CH⁶⁺ at a bond length of 0.2: bounding the mean distance from the nucleus of charge 1 from both sides by a moment bootstrap

An electron moves around two fixed nuclei on the z axis: A, of charge 6, at z = −0.1, and B, of charge 1, at z = 0.1. Its distances are a from A and b from B. E is the ground-state energy. In atomic units, without the constant Coulomb energy between A and B,
  H = −∇²/2 + V, with V = −6/a − 1/b.
Take it as known from a trial state that E ≤ −22.1655. The trial state's other means are not bounds, however. The task is to bound the mean distance from the nucleus of charge 1 in the exact state, without a basis set.

The configurations are |a − b| ≤ 0.2 ≤ a + b. Let c = (a² + b² − 0.04)/(2ab), the cosine of the angle between the directions to A and B. The lowest state is unique and has no nodes, so it is a function of a and b. With Δ = ∇²,
  |∇a|² = 1, |∇b|² = 1, ∇a·∇b = c, Δa = 2/a, Δb = 2/b.
The quantity to bound is the mean of O = b. In the trial state, which comes from a large variational calculation, this mean is about 0.296 (computed).

Let ψ be the lowest state, ⟨X⟩ the mean of X with weight |ψ|², and g = ∇ ln ψ. For any function f, ⟨f(H − E)⟩ = 0, which after integrating by parts reads
  ⟨f|g|²/2 + f(V − E) − Δf/4⟩ = 0.
For any vector field Y, integrating by parts gives
  ⟨Y·g + div Y/2⟩ = 0,
where div(h∇v) = ∇h·∇v + hΔv. Here Y and ∇f must stay bounded near the charges, have no jumps, and grow at most like a power, so that no boundary term is left. The bootstrap keeps a few of these identities, forgets that they come from a wave function, and allows any probability distribution of the configuration and of g that satisfies them. The bound is the most extreme mean of any allowed distribution. An identity that this distribution already satisfies can't improve it alone. One that it violates may not either, if other distributions tie with it. To prove a bound, add the identities with multipliers, so that f and Y become sums. Completing the square in g gives
  ⟨f(V − E) − Δf/4 + div Y/2 − |Y|²/(2f)⟩ ≤ 0, provided that f ≥ 0.
As f ≥ 0, this stays true with E raised to −22.1655. Call the function in these brackets U. Then if O + U ≥ C everywhere, ⟨O⟩ ≥ C, and if O − U ≤ C everywhere, ⟨O⟩ ≤ C. “Proved” means that this was verified rigorously for all configurations by Bernstein subdivision. Proved bounds are rounded outwards. Limits are for ε → 0⁺, and a vanishing probability can still add to a mean that is large there. The distributions are rounded, so they meet even the kept identities only to within about 3% of their terms.

Each round scans a list of 27 simple identities for single additions, taking each f with its matching Y. It also looks for groups, by adding all the identities up to some degree and, if they gain, dropping the least useful in turn. It sets aside additions that gain too little, are numerically doubtful, or would bring more than 6 new identities or 14 in all. Of the rest it keeps the one with the largest estimate of ln(old gap/new gap)/(n + 1), even if another has a better bound. Here n is the number of identities added, and the gap is to the trial state's mean of O. Any other additions shown are picked afterwards, and only if their bounds are worse and don't nearly tie. The tests on the distributions also come afterwards, and play no part in the choice.

First the lower bound. Start with (1), (2) and (3):
  (1) f = 1: ⟨|g|²⟩/2 − 6⟨1/a⟩ − ⟨1/b⟩ − E = 0.
  (2) Y = ∇a: ⟨∇a·g⟩ + ⟨1/a⟩ = 0.
  (3) Y = ∇b: ⟨∇b·g⟩ + ⟨1/b⟩ = 0.
With f = 0.0066 and Y = 0.04∇a + 0.02∇b, ⟨O⟩ ≥ 0.106 is proved.
The allowed distribution with the smallest ⟨O⟩ is about this one (computed), which no wave function has:
  probability 1 at a = 0.31, b = 0.11 (on the axis, on the side of B), with g = −6.06∇a − 3.03∇b
  probability 5.9ε at a = ε, b = 0.2 + ε (at A), with g = −6.06∇a − 3.03∇b

Round 1. Some of the candidate identities, tested on this distribution with E = −22.1655:
  (4) f = b: ⟨b|g|²⟩/2 − ⟨1/b⟩/2 − 1 − 6⟨b/a⟩ − E⟨b⟩ = 0.
    Here the left side is 4.54 − 4.55 − 1.00 − 9.21 + 2.44 ≈ −7.78.
  (5) Y = a∇a: ⟨a∇a·g⟩ + 3/2 = 0.
    Here the left side is −2.82 + 1.50 ≈ −1.32.
  (6) Y = b∇a: ⟨b∇a·g⟩ + ⟨b/a⟩ + ⟨c⟩/2 = 0.
    Here the left side is −1.00 + 1.53 + 0.50 ≈ 1.03.
  (7) Y = b∇b: ⟨b∇b·g⟩ + 3/2 = 0.
    Here the left side is −1.00 + 1.50 ≈ 0.50.
  (8) f = ab: ⟨ab|g|²⟩/2 − ⟨a/b⟩/2 − ⟨b/a⟩/2 − ⟨a⟩ − 6⟨b⟩ − ⟨c⟩/2 − E⟨ab⟩ = 0.
    Here the left side is 1.41 − 1.41 − 0.77 − 0.31 − 0.66 − 0.50 + 0.76 ≈ −1.48.
  (9) Y = ab∇a: ⟨ab∇a·g⟩ + 3⟨b⟩/2 + ⟨ac⟩/2 = 0.
    Here the left side is −0.310 + 0.165 + 0.155 ≈ 0.010.
  (10) Y = ab∇b: ⟨ab∇b·g⟩ + 3⟨a⟩/2 + ⟨bc⟩/2 = 0.
    Here the left side is −0.310 + 0.465 + 0.055 ≈ 0.210.
Adding identities to those kept so far would give (computed):
  (4), (5) and (6): ⟨O⟩ ≥ 0.252
  (4), (6) and (7): ⟨O⟩ ≥ 0.187
  (8), (9) and (10): ⟨O⟩ ≥ 0.166
Keep (4), (5) and (6). Leaving one of them out would give, for example (computed):
  (4) and (5) alone: ⟨O⟩ ≥ 0.144
  (4) and (6) alone: ⟨O⟩ ≥ 0.186
With f = 0.0371 + 0.0306b and Y = (0.18 − 0.08a + 0.4b)∇a + 0.067∇b, ⟨O⟩ ≥ 0.25 is proved.
The allowed distribution with the smallest ⟨O⟩ is about this one (computed), which no wave function has:
  probability 0.6 at a = 0.119, b = 0.216 (on the side of A), with g = −5.88∇a − 1.5∇b
  probability 0.22 at a = 0.315, b = 0.115 (on the axis, on the side of B), with g = −4.94∇a − 1.65∇b
  probability 0.18 at a = 0.18, b = 0.38 (on the axis, on the side of A), with g = −6.52∇a − 1.4∇b
  probability 0.03ε at a = 1/ε + 0.2, b = 1/ε (far away, on the axis, on the side of B), with g = −10.5∇a

Round 2. Some of the candidate identities, tested on this distribution with E = −22.1655:
  (11) f = b²: ⟨b²|g|²⟩/2 − 3/2 − 6⟨b²/a⟩ − ⟨b⟩ − E⟨b²⟩ = 0.
    Here the left side tends to +∞.
  (12) Y = b²∇a: ⟨b²∇a·g⟩ + ⟨b²/a⟩ + ⟨bc⟩ = 0.
    Here the left side tends to −∞.
  (13) Y = b²∇b: ⟨b²∇b·g⟩ + 2⟨b⟩ = 0.
    Here the left side tends to −∞.
  (14) f = a²: ⟨a²|g|²⟩/2 − 3/2 − ⟨a²/b⟩ − 6⟨a⟩ − E⟨a²⟩ = 0.
    Here the left side tends to +∞.
  (15) Y = a²∇a: ⟨a²∇a·g⟩ + 2⟨a⟩ = 0.
    Here the left side tends to −∞.
  (16) Y = a²∇b: ⟨a²∇b·g⟩ + ⟨a²/b⟩ + ⟨ac⟩ = 0.
    Here the left side tends to −∞.
  (17) Y = a∇b: ⟨a∇b·g⟩ + ⟨a/b⟩ + ⟨c⟩/2 = 0.
    Here the left side is −1.31 + 1.02 + 0.32 ≈ 0.03.
  (18) f = a: ⟨a|g|²⟩/2 − ⟨1/a⟩/2 − 6 − ⟨a/b⟩ − E⟨a⟩ = 0.
    Here the left side is 5.74 − 3.37 − 6.00 − 1.02 + 4.50 ≈ −0.15.
Adding identities to those kept so far would give (computed):
  (11), (12) and (13): ⟨O⟩ ≥ 0.269
  (14), (15) and (16): ⟨O⟩ ≥ 0.267
  (17): no gain (meaning under about 1% of what is left to gain)
  (17) and (18): no gain
Keep (11), (12) and (13). Leaving one of them out would give, for example (computed):
  (11) and (12) alone: ⟨O⟩ ≥ 0.265
With f = 0.04358 − 0.038b + 0.01b² and Y = (0.214 − 0.08a + 0.02b + 0.03b²)∇a + (0.035 − 0.07b²)∇b, ⟨O⟩ ≥ 0.268 is proved.
The allowed distribution with the smallest ⟨O⟩ is about this one (computed), which no wave function has:
  probability 0.365 at a = 0.26, b = 0.416 (on the side of A), with g = −7.01∇a − 0.78∇b
  probability 0.32 at a = 0.177, b = 0.247 (on the side of A), with g = −5.94∇a − 0.88∇b
  probability 0.23 at a = 0.304, b = 0.104 (on the axis, on the side of B), with g = −4.83∇a − 0.86∇b
  probability 0.085 at a = 0.0325, b = 0.1675 (between A and B, on the side of A), with g = −5.75∇a − 0.88∇b

Round 3. Some of the candidate identities, tested on this distribution with E = −22.1655:
  (9) as above.
    Here the left side is −0.439 + 0.404 + 0.095 ≈ 0.060.
  (17) as above.
    Here the left side is −1.33 + 1.15 + 0.34 ≈ 0.16.
Adding identities to those kept so far would give (computed):
  (9): ⟨O⟩ ≥ 0.2792
  (17): ⟨O⟩ ≥ 0.2771
Keep (9). With f = 0.04764 − 0.0444b + 0.014b² and Y = (0.234 − 0.103a + 0.05b + 0.2ab − 0.2b²)∇a + (0.031 − 0.05b²)∇b, ⟨O⟩ ≥ 0.2784 is proved.
The allowed distribution with the smallest ⟨O⟩ is about this one (computed), which no wave function has:
  probability 0.632 at a = 0.199, b = 0.332 (on the side of A), with g = −6.42∇a − 0.74∇b
  probability 0.13 at a = 0.277, b = 0.077 (on the axis, on the side of B), with g = −4.79∇a − 0.69∇b
  probability 0.12 at a = 0.154, b = 0.175 (on the side of A), with g = −5.61∇a − 0.73∇b
  probability 0.074 at a = 0.035, b = 0.165 (between A and B, on the side of A), with g = −5.76∇a − 0.73∇b
  probability 0.044 at a = 0.8, b = 0.6 (on the axis, on the side of B), with g = −7.9∇a − 0.5∇b

Round 4. Some of the candidate identities, tested on this distribution with E = −22.1655:
  (8) as above.
    Here the left side is 1.88 − 0.51 − 0.80 − 0.22 − 1.68 − 0.33 + 1.54 ≈ −0.12.
  (10) as above.
    Here the left side is −0.451 + 0.327 + 0.102 ≈ −0.022.
  (18) as above.
    Here the left side is 5.25 − 3.30 − 6.00 − 1.03 + 4.83 ≈ −0.25.
  (17) as above.
    Here the left side is −1.29 + 1.03 + 0.33 ≈ 0.07.
  (15) as above.
    Here the left side is −0.484 + 0.436 ≈ −0.048.
  (7) as above.
    Here the left side is −1.54 + 1.50 ≈ −0.04.
Adding identities to those kept so far would give (computed):
  (8) and (10): ⟨O⟩ ≥ 0.2810
  (8), (15), (17) and (18): ⟨O⟩ ≥ 0.2869
  (7): ⟨O⟩ ≥ 0.2802
Keep (8), (15), (17) and (18). Leaving one of them out would give, for example (computed):
  (8), (17) and (18) alone: ⟨O⟩ ≥ 0.2844
  (15), (17) and (18) alone: ⟨O⟩ ≥ 0.2861
With f = 0.06515 − 0.04a − 0.034b + 0.06ab − 0.034b² and Y = (0.345 − 0.34a − 0.02b − 0.1a² + 0.5ab − 0.28b²)∇a + (0.0226 + 0.13a − 0.09b²)∇b, ⟨O⟩ ≥ 0.2864 is proved.

Now the upper bound. Start with (1), (2) and (3).
No bound is found with these alone, so the search first adds (11), (12) and (13).
With f = 0.00987 + 0.1436b² and Y = (0.063 + 0.8b²)∇a + (0.01 + 0.14b²)∇b, ⟨O⟩ ≤ 0.3093 is proved.
The allowed distribution with the largest ⟨O⟩ is about this one (computed), which no wave function has:
  probability 0.64 at a = 0.118, b = 0.22 (on the side of A), with g = −6.05∇a − ∇b
  probability 0.29 at a = 0.307, b = 0.443 (on the side of A), with g = −5.78∇a − 0.98∇b
  probability 0.07 at a = 0.36, b = 0.56 (on the axis, on the side of A), with g = −5.72∇a − 0.98∇b
  probability 0.93ε at a = 0.2 + ε, b = ε (at B), with g = −6.38∇a − ∇b

Round 1. Some of the candidate identities, tested on this distribution with E = −22.1655:
  (6) as above.
    Here the left side is −2.03 + 1.72 + 0.31 ≈ 0.00.
  (5) as above.
    Here the left side is −1.25 + 1.50 ≈ 0.25.
  (18) as above.
    Here the left side is 4.18 − 3.28 − 6.00 − 0.78 + 4.21 ≈ −1.67.
  (17) as above.
    Here the left side is −1.00 + 0.78 + 0.31 ≈ 0.09.
  (7) as above.
    Here the left side is −1.58 + 1.50 ≈ −0.08.
Adding identities to those kept so far would give (computed):
  (6): no gain
  (5): ⟨O⟩ ≤ 0.3054
  (5), (17) and (18): ⟨O⟩ ≤ 0.3025
  (7) and (18): ⟨O⟩ ≤ 0.3013
Keep (7) and (18). Leaving one of them out would give, for example (computed):
  (7) alone: ⟨O⟩ ≤ 0.3079
  (18) alone: ⟨O⟩ ≤ 0.3048
With f = 0.01054 − 0.0038a + 0.1298b² and Y = (0.068 + 0.62b²)∇a + (0.01 − 0.05b + 0.24b²)∇b, ⟨O⟩ ≤ 0.3015 is proved.
The allowed distribution with the largest ⟨O⟩ is about this one (computed), which no wave function has:
  probability 0.586 at a = 0.115, b = 0.212 (on the side of A), with g = −6.02∇a − 0.64∇b
  probability 0.24 at a = 0.26, b = 0.46 (on the axis, on the side of A), with g = −5.38∇a − ∇b
  probability 0.14 at a = 0.67, b = 0.47 (on the axis, on the side of B), with g = −5.59∇a − 1.1∇b
  probability 0.034 at a = 0.243, b = 0.043 (on the axis, on the side of B), with g = −7.02∇a − 0.84∇b

Round 2. Some of the candidate identities, tested on this distribution with E = −22.1655:
  (5) as above.
    Here the left side is −1.51 + 1.50 ≈ −0.01.
  (14) as above.
    Here the left side is 1.95 − 1.50 − 0.25 − 1.39 + 1.97 ≈ 0.78.
  (15) as above.
    Here the left side is −0.588 + 0.464 ≈ −0.124.
  (16) as above.
    Here the left side is −0.562 + 0.252 + 0.190 ≈ −0.120.
  (17) as above.
    Here the left side is −1.28 + 0.85 + 0.32 ≈ −0.11.
  (8) as above.
    Here the left side is 1.86 − 0.42 − 0.80 − 0.23 − 1.81 − 0.32 + 1.94 ≈ 0.22.
  (9) as above.
    Here the left side is −0.570 + 0.453 + 0.095 ≈ −0.022.
  (6) as above.
    Here the left side is −1.93 + 1.61 + 0.32 ≈ 0.00.
Adding identities to those kept so far would give (computed):
  (5): no gain
  (14), (15) and (16): ⟨O⟩ ≤ 0.3006
  (5), (8), (9), (16) and (17): ⟨O⟩ ≤ 0.2994
  (16): ⟨O⟩ ≤ 0.3010
  (6): no gain
Keep (5), (8), (9), (16) and (17). Leaving one of them out would give, for example (computed):
  (5), (8), (16) and (17) alone: ⟨O⟩ ≤ 0.2997
  (5), (8), (9) and (17) alone: ⟨O⟩ ≤ 0.3002
With f = 0.00488 − 0.0136a + 0.019ab + 0.11995b² and Y = (0.0315 − 0.07a + 0.2ab + 0.544b²)∇a + (0.0041 + 0.008a − 0.04b − 0.04a² + 0.214b²)∇b, ⟨O⟩ ≤ 0.2995 is proved.
One more round was tried, but did not end in a better proved bound.

Together, 0.2864 ≤ ⟨O⟩ ≤ 0.2995.